The magnetization curve of a spin-(1, ½, ½) Heisenberg strip with three sites and one hexagon per cell

Each cell n ∈ ℤ has spins aₙ, bₙ and cₙ of lengths 1, ½ and ½ (ħ = 1), and

H = H₀ − h Sᶻ_total, with H₀ = Σₙ [aₙ·bₙ + 0.75 (aₙ·cₙ + cₙ·aₙ₊₂) + bₙ·bₙ₊₁].

Bound M, the ground state's Sᶻ per cell, for h ≥ 0.

Bounds on energies, M and h are rounded outwards (lower ones down, upper ones up). Widths come from the printed bounds.

Let e(h) be the ground-state energy per cell. At h = 2.4, the translates of

K = 0.5 a₂·b₂ + 0.5 a₃·b₃ + 0.75 a₂·c₂ + 0.75 c₁·a₃ + b₂·b₃ − 1.2 aᶻ₂ − 1.2 aᶻ₃ − 1.2 bᶻ₂ − 1.2 bᶻ₃ − 1.2 cᶻ₁ − 1.2 cᶻ₂

add up to H. The lowest sectors of K begin at −3.600 for total Sᶻ = 1 (30 states), −3.795 for 2 (17), −3.769 for 3 (6) and −3.3 for 4 (1). So e(2.4) ≥ −3.795.

Below, L ≤ e comes in the same way from clusters of up to ten spins, with optimized weights. These are separate certificates, which are not printed, and L(2.4) = −3.674 improves on the bound from K. A matrix-product state with ⟨H₀⟩ ≤ ε and magnetization m (both rounded safely) gives e ≤ U = ε − hm, rounded up. Reversing all spins shows that M ≥ 0 for h > 0. A ground state at h is a trial state at h′, so (h′ − h)M ≤ U(h) − L(h′), and the best h′ on each side gives the last column. A cluster certificate proves M = 2 for h > 3.339.

h | ε | m | U | L | proved M
0 | −2.1005 | 0 | −2.1005 | −2.212 | within ±0.35
0.3 | −2.0795 | 0.1323 | −2.1191 | −2.24 | 0 to 0.50
0.6 | −2.0106 | 0.2852 | −2.1817 | −2.307 | 0 to 0.64
0.9 | −1.8949 | 0.4394 | −2.2903 | −2.415 | 0.08 to 0.80
1.2 | −1.7237 | 0.6021 | −2.4462 | −2.565 | 0.23 to 0.94
1.5 | −1.4793 | 0.7828 | −2.6535 | −2.767 | 0.39 to 1.13
1.8 | −1.1596 | 0.9764 | −2.9171 | −3.01 | 0.58 to 1.27
2.1 | −0.7812 | 1.1705 | −3.2392 | −3.328 | 0.78 to 1.43
2.4 | −0.3398 | 1.3665 | −3.6194 | −3.674 | 1.01 to 1.60
2.7 | 0.1975 | 1.5775 | −4.0617 | −4.097 | 1.29 to 1.75
3 | 0.6355 | 1.7316 | −4.5593 | −4.591 | 1.54 to 1.84
3.3 | 1.2082 | 1.9122 | −5.102 | −5.1103 | 1.70 to 1.994
3.6 | 1.5 | 2 | −5.7 | −5.7 | 2

The trial magnetization rises at every step of this grid until it saturates.

At h = 1.8, the rows 1.2 and 2.4 give (−2.565 + 2.9171)/0.6 ≤ M ≤ (−2.9171 + 3.674)/0.6. That interval depends on the cluster (a run of sites in the order a₁, b₁, c₁, a₂, …) as follows.

best of up to three clusters of each length, by the sum of both L | L(1.2) | L(2.4) | M(1.8) | width, as a part of saturation | time
c₁…b₃ | −3 | −3.795 | 0 to 1.47 | 74% | 0.05 s
c₁…c₃ | −2.716 | −3.769 | 0.33 to 1.42 | 55% | 0.2 s
a₁…b₃ | −2.642 | −3.716 | 0.45 to 1.34 | 45% | 0.3 s
a₁…c₃ | −2.578 | −3.702 | 0.56 to 1.31 | 38% | 1 s
first table (up to 10 spins) | −2.565 | −3.674 | 0.58 to 1.27 | 35% | 2 s

The rounded table can't prove an exactly flat plateau, but it limits how wide one can be. A state of magnetization M has ⟨H₀⟩ ≥ L + hM for every row of the first table. To be a ground state it must lie at or below every trial energy, which is possible only between the fields listed here for chosen values of M.

M | ⟨H₀⟩ ≥ | lowest h | highest h
0 | −2.212 | 0 | (−2.0106 + 2.212)/0.2852 ≤ 0.71
1 | −1.21 | (−1.21 + 1.7237)/(1 − 0.6021) ≥ 1.29 | (−0.3398 + 1.21)/(1.3665 − 1) ≤ 2.38